Which solvable potential comes closest to a Cornell potential with a Gaussian contact term for charmonium?

In the continuum in three dimensions, H = −0.625∇² + V(r), in GeV and GeV⁻¹, for two quarks of mass 1.6, with V(r) = −0.5/r + 0.18r + 0.2e^(−r²). With n radial nodes, bound the levels (n = 0, ℓ = 0), (n = 1, ℓ = 0), (n = 0, ℓ = 2) and (n = 1, ℓ = 1) by pointwise comparison with solvable potentials. Errors, in brackets, are relative to the kinetic energy.

Bounds are rounded outwards (lower ones down, upper ones up). Errors and the gap come from the printed numbers.

Let U be V plus the centrifugal term. If U − W ≥ c everywhere, min–max puts each level above c plus W's level, and U − W ≤ c puts it below. Each c is proved in interval arithmetic, for rounded parameters. Only some of the forms tried are listed. On each side the last is the best, leaving aside any that barely improves on a simpler one. Errors are measured from the middle of the node count's interval.

For n = 0, ℓ = 0, U = −0.5/r + 0.18r + 0.2e^(−r²), and a validated node count gives 0.3497 < E < 0.3498, with a kinetic energy near 0.320.
- The Coulomb form, W = 0.625[s(s − 1)/r² − b/r], has the level 0.625[−b²/(2n + 2s)²]. With s = 1 and b = 1.28: W = −0.8/r and U − W ≥ 0.4906, tightest at r ≈ 1.6. Adding 0.625[−(1.28/2)²] ≈ −0.2560 gives E ≥ 0.234 (36%).
- The Pöschl–Teller form, W = 0.625[α²s(s − 1)/sinh²(αr) − α²b(b + 1) sech²(αr)], has the level 0.625[−α²(b − s − 2n)²] if b > s + 2n. With α = 0.43, s = 0.75 and b = 2.42: W = −0.02166796875/sinh²(0.43r) − 0.956441475 sech²(0.43r) and U − W ≥ 0.6208, tightest at r ≈ 0.51 and 2.5. Adding 0.625[−(0.43·1.67)²] ≈ −0.3223 gives E ≥ 0.298 (16%).
- From below, the search found no gain from moving s away from 1 in the Coulomb form.
- The oscillator form, W = 0.625[s(s − 1)/r² + b²r²], has the level 0.625[b(4n + 2s + 1)]. With s = 1 and b = 0.32: W = 0.064r² and U − W ≤ −0.1393, tightest at r ≈ 2.2. Adding 0.625[0.32·3] ≈ 0.6000 gives E ≤ 0.461 (35%).
- The trigonometric Rosen–Morse form, W = 0.625[s(s − 1)α²/sin²(αr) − bα cot(αr)], has the level 0.625[−b²/(2n + 2s)² + α²(n + s)²] inside a wall at π/α. With α = 0.61, s = 1.08 and b = 0.997: W = 0.0200934/sin²(0.61r) − 0.38010625 cot(0.61r) and U − W ≤ 0.2527, tightest at r ≈ 0.69 and 2.8. Adding 0.625[0.6588² − (0.997/2.16)²] ≈ 0.1381 gives E ≤ 0.391 (13%).
- From above, the search found no gain from moving s away from 1 in the oscillator form.
The gap is 29%. This is how far the two best curves lie from U:
r | 0.45 | 0.99 | 1.8 | 2.9 | 4.2
probability inside r | 2% | 15% | 49% | 85% | 98%
Pöschl–Teller, below | 0.005 | 0.042 | 0.016 | 0.007 | 0.117
trigonometric Rosen–Morse, above | 0.043 | 0.016 | 0.030 | 0.0003 | 0.263

For n = 1, ℓ = 0, U = −0.5/r + 0.18r + 0.2e^(−r²), and a validated node count gives 0.9253 < E < 0.9254, with a kinetic energy near 0.439.
- Coulomb, with s = 1 and b = 2.91: W = −1.81875/r and U − W ≥ 0.9745, tightest at r ≈ 2.7. Adding 0.625[−(2.91/4)²] ≈ −0.3308 gives E ≥ 0.643 (64%).
- Pöschl–Teller, with α = 0.25, s = 0.72 and b = 5.71: W = −0.007875/sinh²(0.25r) − 1.49664453125 sech²(0.25r) and U − W ≥ 1.2189, tightest at r ≈ 0.53 and 4.6. Adding 0.625[−(0.25·2.99)²] ≈ −0.3492 gives E ≥ 0.869 (13%).
- Oscillator, with s = 1 and b = 0.201: W = 0.025250625r² and U − W ≤ 0.1917, tightest at r ≈ 4.1. Adding 0.625[0.201·7] ≈ 0.8794 gives E ≤ 1.072 (33%).
- Trigonometric Rosen–Morse, with α = 0.39, s = 1.29 and b = 1.77: W = 0.03556288125/sin²(0.39r) − 0.4314375 cot(0.39r) and U − W ≤ 0.5874, tightest at r ≈ 0.74 and 4.9. Adding 0.625[0.8931² − (1.77/4.58)²] ≈ 0.4052 gives E ≤ 0.993 (15%).

For n = 0, ℓ = 2, U = −0.5/r + 0.18r + 0.2e^(−r²) + 3.75/r², and a validated node count gives 1.02642 < E < 1.02643, with a kinetic energy near 0.432.
- Coulomb, with s = 3 and b = 4.79: W = 3.75/r² − 2.99375/r and U − W ≥ 1.3399, tightest at r ≈ 3.7. Adding 0.625[−(4.79/6)²] ≈ −0.3983 gives E ≥ 0.941 (20%).
- Pöschl–Teller, with α = 0.14, s = 2.68 and b = 11.4: W = 0.0551544/sinh²(0.14r) − 1.73166 sech²(0.14r) and U − W ≥ 1.95309, tightest at r ≈ 2.7 and 5.2. Adding 0.625[−(0.14·8.72)²] ≈ −0.93147 gives E ≥ 1.0216 (1.1%).
- Oscillator, with s = 3 and b = 0.2: W = 3.75/r² + 0.025r² and U − W ≤ 0.196, tightest at r ≈ 4.2. Adding 0.625[0.2·7] ≈ 0.8750 gives E ≤ 1.071 (10%).
- Trigonometric Rosen–Morse, with α = 0.25, s = 3.68 and b = 4.84: W = 0.38525/sin²(0.25r) − 0.75625 cot(0.25r) and U − W ≤ 0.77363, tightest at r ≈ 2.7 and 5.1. Adding 0.625[0.92² − (4.84/7.36)²] ≈ 0.25872 gives E ≤ 1.0324 (1.4%).

For n = 1, ℓ = 1, U = −0.5/r + 0.18r + 0.2e^(−r²) + 1.25/r², and a validated node count gives 1.1954 < E < 1.1955, with a kinetic energy near 0.488.
- Coulomb, with s = 2 and b = 4.84: W = 1.25/r² − 3.025/r and U − W ≥ 1.3483, tightest at r ≈ 3.7. Adding 0.625[−(4.84/6)²] ≈ −0.4067 gives E ≥ 0.941 (52%).
- Pöschl–Teller, with α = 0.16, s = 1.78 and b = 10: W = 0.0222144/sinh²(0.16r) − 1.76 sech²(0.16r) and U − W ≥ 1.7969, tightest at r ≈ 1.6 and 5.9. Adding 0.625[−(0.16·6.22)²] ≈ −0.6190 gives E ≥ 1.177 (3.8%).
- Oscillator, with s = 2 and b = 0.179: W = 1.25/r² + 0.020025625r² and U − W ≤ 0.2994, tightest at r ≈ 5.0. Adding 0.625[0.179·9] ≈ 1.0069 gives E ≤ 1.307 (23%).
- Trigonometric Rosen–Morse, with α = 0.26, s = 2.72 and b = 4.27: W = 0.1976624/sin²(0.26r) − 0.693875 cot(0.26r) and U − W ≤ 0.8417, tightest at r ≈ 1.7 and 6.1. Adding 0.625[0.9672² − (4.27/7.44)²] ≈ 0.3788 gives E ≤ 1.221 (5.2%).

By these comparisons, the step from (n = 1, ℓ = 0) up to (n = 0, ℓ = 2) is between 0.02 and 0.17, which proves their order.